Lower bounds from spin-reflection positivity for an acyclic C₁₂H₁₄ non-Kekulé diradical in the Pariser–Parr–Pople model

The molecule is C₁₂H₁₄, with the SMILES [CH2]C=CC(C=C)=CC=CC([CH2])=C. Its 12 carbons, numbered in that order, have one π orbital each, and the 11 bonds are 1–2–3–4–5–6, 7–8–9–10–11, 4–7 and 10–12. The Hamiltonian is H = −t Σ hᵢⱼ + U Σ nᵢ↑nᵢ↓ + Σ Vᵢⱼ(nᵢ − 1)(nⱼ − 1), where hᵢⱼ = Σσ (c†ᵢσ cⱼσ + h.c.) hops along a bond. Here t = 2.4 eV and U = 11.26 eV. The geometry is idealized as flat, with bonds of 1.4 Å and 120° angles; 1–2–3–4, 2–3–4–5, 7–4–5–6, 3–4–7–8, 4–7–8–9, 7–8–9–10 and 8–9–10–12 are trans. The last sum has each pair of atoms once. At r Å apart, Vᵢⱼ is Ohno's form U/√(1 + (Ur/14.4)²) rounded to 0.01 eV, which at the shortest distances gives 7.59 eV at 1.40 Å, 5.25 eV at 2.425 Å and 4.68 eV at 2.80 Å.

E(M) is the lowest energy of this finite lattice model with 12 π electrons and Sᶻ = M, that is, with total spin at least M. We certify these energies and the spin gap.

Bounds are rounded outwards (lower ones down, upper ones up), unless marked ≈. Differences and percentages come from the printed numbers.

Atoms 1, 3, 5, 7, 9, 11 and 12 form one sublattice, against five in the other, and we start from half the difference, M = 1. Exchange particles and holes for the down spins, with a sign on one sublattice. A state becomes a 792×792 matrix W, indexed by the occupations a of seven up electrons and b of seven down holes. H acts as L(W) = TW + WT + D∘W, where T is the spinless hopping, ∘ multiplies entries, and D(a, b) = ½Σᵢⱼ Vᵢⱼ(aᵢ − bᵢ)(aⱼ − bⱼ) with Vᵢᵢ = 11.26 eV. Moving one electron from atom 1 to 2 costs D = 11.26 − 7.59 = 3.67 eV. The matrix V has no eigenvalue below 1.85 eV, so the cross term −a·Vb is minus a Gram matrix.

Replacing a Hermitian W by |W| can't raise that term and changes no other, so some lowest state has W₀ ⪰ 0 (Lieb). If W ≻ 0 and L(W) ⪰ eW, then E(1) tr(W₀W) = tr(W₀L(W)) ≥ e tr(W₀W). This matrix form of Barta's bound needs only 792×792 factorizations for 627,264 amplitudes. The Hückel levels are ±5.004, ±4.409, ±3.189, ±2.661, ±1.276 and 0 (twice) eV. W = 1 has L(W) = 2T, so the lowest seven give e ≈ 2×(−16.539) = −33.078 eV. The best determinant found gives −21.96044 eV and a converged Lanczos vector −23.33025 eV. Errors below are measured from the latter, as shares of the correlation energy between the two, 1.36981 eV.

The matrix exp(−βT) is a projected spin-density-wave state, and multiplying its entries by exp(−gD), a Jastrow factor, keeps it positive (β and g are in 1/eV). With tr W² = 1 and δ = 10⁻⁷ added to the diagonal, the largest e and the Rayleigh quotient bracket E(1) (a dash is below −100):

β | g = 0 | g = 0.02 | g = 0.05 | g = 0.07 | g = 0.1
0.3 | [−31.0, −20.6] | [−25.7, −20.3] | [−25.3, −19.7] | [−25.6, −19.2] | [−26.1, −18.3]
0.5 | [–, −21.8] | [−69, −22.1] | [−27.2, −22.1] | [−24.4, −22.0] | [−24.8, −21.6]
0.7 | [–, −21.7] | [–, −22.2] | [−41, −22.66] | [−26.6, −22.74] | [−24.7, −22.60]
1.5 | [–, −21.1] | [–, −21.9] | [−70, −22.65] | [−51, −22.94] | [−39, −23.10]
3 | [–, −20.9] | [–, −21.7] | [−90, −22.50] | [−73, −22.83] | [−74, −23.04]
10 | [–, −20.8] | [–, −21.6] | [–, −22.46] | [–, −22.80] | [–, −23.02]

The best lower bound here, at β = 0.5 and g = 0.07, errs by 78%, and the best upper bound, at β = 1.5 and g = 0.1, by 17%. The latter state's own lower bound is worse than that of W = 1. Lanczos vectors grown from W = 1 needn't be positive, so δ is tuned for their lower bounds.

steps | least eigenvalue of W | δ | E(1) ≥ | error | E(1) ≤ | error
4 | −0.04 | 0.1 | −28.04 | 344% | −18.511 | 352%
8 | −0.01 | 0.1 | −24.92 | 116% | −22.550 | 57%
12 | −0.02 | 0.3 | −27.56 | 309% | −23.198 | 9.7%
16 | −0.004 | 0.03 | −27.46 | 301% | −23.317 | 0.97%
24 | −4×10⁻⁴ | 0.003 | −26.59 | 238% | −23.32999 | 0.019%
32 | −3×10⁻⁵ | 3×10⁻⁴ | −24.35 | 74% | −23.33024 | 0.00073%

After 114 Lanczos steps, W's eigenvalues begin 0.904, 0.223, 0.168, 0.159 and 0.138, and 35 of the 792 are below 10⁻⁷. With δ = 10⁻⁹ it proves −23.33027 ≤ E(1) ≤ −23.33025 eV, in 9.9 s. Other sectors go the same way.

M | size of W | free electrons | E(M) ≥ | E(M) ≤ | E(M) − E(M − 1)
0 | 924 | −33.078 | −23.3303 | −23.3302 | –
1 | 792 | −33.078 | −23.3303 | −23.3302 | [−0.0001, 0.0001]
2 | 495 | −30.526 | −21.4370 | −21.4369 | [1.8932, 1.8934]
3 | 220 | −25.204 | −17.5393 | −17.5392 | [3.8976, 3.8978]
4 | 66 | −18.826 | −13.0491 | −13.0490 | [4.4901, 4.4903]
5 | 12 | −10.008 | −6.7577 | −6.7576 | [6.2913, 6.2915]
6 | 1 | 0.000 | 0.0000 | 0.0000 | [6.7576, 6.7577]

So E(1) belongs to a triplet, no state lies more than 0.0001 eV below it, and the lowest state of higher spin is 1.8932 to 1.8934 eV above it, against 2.552 eV for free electrons.